A quantum Hall bilayer at total filling 1/2 of the n = 1 Landau level, with bare Coulomb repulsion

Spin-polarized electrons, half in each of two infinite planes, are confined to the n = 1 Landau level, at total filling ν = 1/2, with no tunnelling. Lengths are in magnetic lengths ℓ, and energies in e²/ℓ. The pair potential is v(r) = 1/r, with transform v̂(k) = 2π/k. The level's form factor is F = 1 − (1/2)x, with x = k². Between the layers it is v_o = v(√(r² + d²)), for separations d = 0.3, 0.6 and 2. We bound ε, the least interaction energy per particle less the uniform mean field, in this projected model.

Bounds are rounded outwards: lower ones and their terms down, and upper ones (the trial states' energies) up. Gaps and percentages come from the printed numbers.

A particle has on average aₘ ≥ 0 partners of relative angular momentum m in its own layer, and bₘ ≥ 0 in the other. The guiding centres Rⱼ have three nonnegative structure factors s = ⟨|Σⱼσⱼ exp(ik·Rⱼ)|²⟩/N, averaged over angles. In s₊, σ = 1 and the mean density's peak is removed; in s₋, σ = ±1 by layer; and in sₓ, σ flips the layer. With [f] = ∫s f exp(−x/2) dx, x = k² and Laguerre's Lₘ(x),

aₘ = 1/2 − 2(−1)ᵐ + ([Lₘ]₊ + [Lₘ]₋)/2, bₘ = 1/2 + ([Lₘ]₊ − [Lₘ]₋)/2, [Lₘ]ₓ = (−1)ᵐ(2 − bₘ).

The last relation holds because swapping a pair's labels is, by the statistics, swapping its positions. Likewise aₘ = 0 for even m. With U_± = F²(v̂ ± v̂_o)/(8π), ε = ε₀ + ([U₊]₊ + [U₋]₋)/2, where ε₀ = −½∫(U₊ + U₋) exp(−x/2) dx = −0.47000, rounded down. Since s ≥ 0, any W ≤ U has [W] ≤ [U], and any Y ≥ 0 has [Y] ≥ 0. A certificate is a W whose moment the constraints bound from below. Interval arithmetic proves each inequality for all x > 0.

d = 0.3.
W₊ = 0.0735L₀ + 0.0025L₁ + 0.069L₂ + 0.01L₃ = 0.155 − 0.1705x + 0.099x²/2 − 0.01x³/6 ≤ U₊
W₋ = 0.0295L₀ + 0.0025L₁ + 0.027L₂ + 0.002L₃ = 0.061 − (1/16)x + 0.033x²/2 − 0.002x³/6 ≤ U₋
Y = 0.001L₀ ≥ 0

x | 0.5 | 1 | 1.9 | 2.1 | 4 | 7 | 10 | 15
U₊ | 0.3597 | 0.1088 | 0.0008 | 0.0007 | 0.1936 | 0.8576 | 1.755 | 3.581
W₊ | 0.0819 | 0.0323 | −0.0017 | −0.0002 | 0.1583 | 0.8153 | 1.733 | 3.110
U₋ | 0.0380 | 0.0162 | 0.0002 | 0.0002 | 0.0564 | 0.3235 | 0.7751 | 1.874
W₋ | 0.0338 | 0.0147 | −0.0005 | −0.0006 | 0.0537 | 0.3177 | 0.7527 | 1.711
Y | 0.0010 | 0.0010 | 0.0010 | 0.0010 | 0.0010 | 0.0010 | 0.0010 | 0.0010

So [W₊]₊ + [W₋]₋ − [Y]ₓ = 0.362 − 0.31ν + 0.045b₀ + 0.005a₁ + 0.042b₂ + 0.012a₃ + 0.008b₃, and ε ≥ −0.47000 + 0.10350 = −0.36650.

d = 0.6.
W₊ = 0.06655L₀ + 0.00525L₁ + 0.0587L₂ + 0.00845L₃ = 0.13895 − 0.148x + 0.08405x²/2 − 0.00845x³/6 ≤ U₊
W₋ = 0.04775L₀ + 0.00525L₁ + 0.0409L₂ + 0.00485L₃ = 0.09875 − 0.1016x + 0.05545x²/2 − 0.00485x³/6 ≤ U₋
Y = 0.0001L₀ ≥ 0

x | 0.5 | 1 | 1.9 | 2.1 | 4 | 7.1 | 9.8 | 15
U₊ | 0.3290 | 0.0968 | 0.0007 | 0.0006 | 0.1626 | 0.7334 | 1.400 | 2.994
W₊ | 0.0753 | 0.0316 | −0.0002 | 0.0004 | 0.1292 | 0.7026 | 1.399 | 2.621
U₋ | 0.0688 | 0.0282 | 0.0003 | 0.0003 | 0.0874 | 0.4868 | 1.029 | 2.460
W₋ | 0.0548 | 0.0241 | 0.0003 | 0.0002 | 0.0842 | 0.4857 | 1.005 | 2.085
Y | 0.0001 | 0.0001 | 0.0001 | 0.0001 | 0.0001 | 0.0001 | 0.0001 | 0.0001

So [W₊]₊ + [W₋]₋ − [Y]ₓ = 0.38 − 0.2779ν + 0.0189b₀ + 0.0105a₁ + 0.0178b₂ + 0.0133a₃ + 0.0036b₃, and ε ≥ −0.4700 + 0.1205 = −0.3495.

d = 2.
W₊ = 0.0635L₀ + 0.0085L₁ + 0.0525L₂ + 0.0085L₃ = 0.133 − 0.139x + 0.078x²/2 − 0.0085x³/6 ≤ U₊
W₋ = W₊ ≤ U₋

x | 0.5 | 1 | 2 | 4 | 7.9 | 8.2 | 15
U₊ | 0.2472 | 0.0710 | 0 | 0.1273 | 0.7769 | 0.8417 | 2.728
W₊ | 0.0731 | 0.0316 | −0.0003 | 0.1103 | 0.7704 | 0.8345 | 2.042
U₋ | 0.1505 | 0.0540 | 0 | 0.1227 | 0.7713 | 0.8363 | 2.726

So [W₊]₊ + [W₋]₋ = 0.396 − 0.266ν + 0.017a₁ + 0.017a₃, and ε ≥ −0.47000 + 0.13150 = −0.33850.

Upper bounds come from Hartree–Fock states. In a coherent one every electron is in the layers' even superposition, and in a staggered one each layer has its own shifted copy of the pattern.

State | d = 0.3 | d = 0.6 | d = 2
coherent uniform occupation | −0.2070 | −0.191 | −0.1605
coherent stripes | −0.3194 (period 5.1) | −0.300 (period 5.1) | −0.2542 (period 5.1)
coherent triangular Wigner crystal | −0.3154 | −0.297 | −0.2530
coherent triangular crystal of 2-particle bubbles | −0.3237 | −0.304 | −0.2580
coherent triangular crystal of 3-particle bubbles | −0.3187 | −0.299 | −0.2549
staggered stripes | −0.3146 (period 10.1) | −0.291 (period 9.1) | −0.2758 (period 5.3)
staggered triangular Wigner crystal | −0.3012 | −0.301 | −0.3026
staggered square Wigner crystal | −0.2999 | −0.300 | −0.3001
staggered square crystal of 2-particle bubbles | −0.3136 | −0.303 | −0.2786

Optimized lower bounds follow, first from the pair constraints up to a given m, and last with one group of them left out.

Constraints | d = 0.3 | d = 0.6 | d = 2 | Time
s ≥ 0 alone | −0.4700 | −0.470 | −0.4700 | –
m ≤ 1 | −0.4700 | −0.470 | −0.4700 | 0.1 s
m ≤ 3 | −0.3630 | −0.350 | −0.3376 | 0.1 s
m ≤ 5 | −0.3625 | −0.348 | −0.3322 | 0.1 s
m ≤ 7 | −0.3624 | −0.348 | −0.3321 | 0.2 s
m ≤ 11 | −0.3622 | −0.347 | −0.3317 | 0.3 s
m ≤ 15 | −0.3620 | −0.347 | −0.3314 | 0.6 s
m ≤ 19 | −0.3620 | −0.347 | −0.3313 | 1.1 s
m ≤ 19 without the statistics' zeros | −0.3621 | −0.347 | −0.3318 | –
m ≤ 18 without aₘ ≥ 0 | −0.3686 | −0.358 | −0.3506 | –
m ≤ 19 without bₘ ≥ 0 | −0.3935 | −0.360 | −0.3316 | –
m ≤ 19 without sₓ ≥ 0 | −0.3620 | −0.347 | −0.3313 | –

With gaps relative to the best trial energy:
At d = 0.3, −0.3620 ≤ ε ≤ −0.3237 (12%).
At d = 0.6, −0.347 ≤ ε ≤ −0.304 (14%).
At d = 2, −0.3313 ≤ ε ≤ −0.3026 (9.5%).

The first amplitudes at the relaxations' optima are uncertified, and 0 means under 0.0005.

m | 0 | 1 | 2 | 3 | 4 | 5 | 6 | 7
pseudopotential Vₘ in a layer | 0.609 | 0.415 | 0.450 | 0.315 | 0.264 | 0.232 | 0.210 | 0.194
d = 0.3, Vₘ across | 0.542 | 0.406 | 0.392 | 0.309 | 0.261 | 0.231 | 0.209 | 0.193
d = 0.3, aₘ | 0 | 0 | 0 | 0 | 0 | 2.26 | 0 | 1.12
d = 0.3, bₘ | 0 | 1.37 | 0 | 0 | 0.38 | 3.07 | 0 | 0
d = 0.6, Vₘ across | 0.487 | 0.387 | 0.354 | 0.296 | 0.256 | 0.228 | 0.207 | 0.192
d = 0.6, aₘ | 0 | 0 | 0 | 0 | 0 | 1.94 | 0 | 1.53
d = 0.6, bₘ | 0 | 1.42 | 0 | 0 | 0.25 | 3.20 | 0 | 0
d = 2, Vₘ across | 0.323 | 0.287 | 0.260 | 0.237 | 0.217 | 0.201 | 0.187 | 0.176
d = 2, aₘ | 0 | 0 | 0 | 0 | 0 | 0.60 | 0 | 5.26
d = 2, bₘ | 0 | 1.50 | 0 | 0 | 1.38 | 1.22 | 0.02 | 0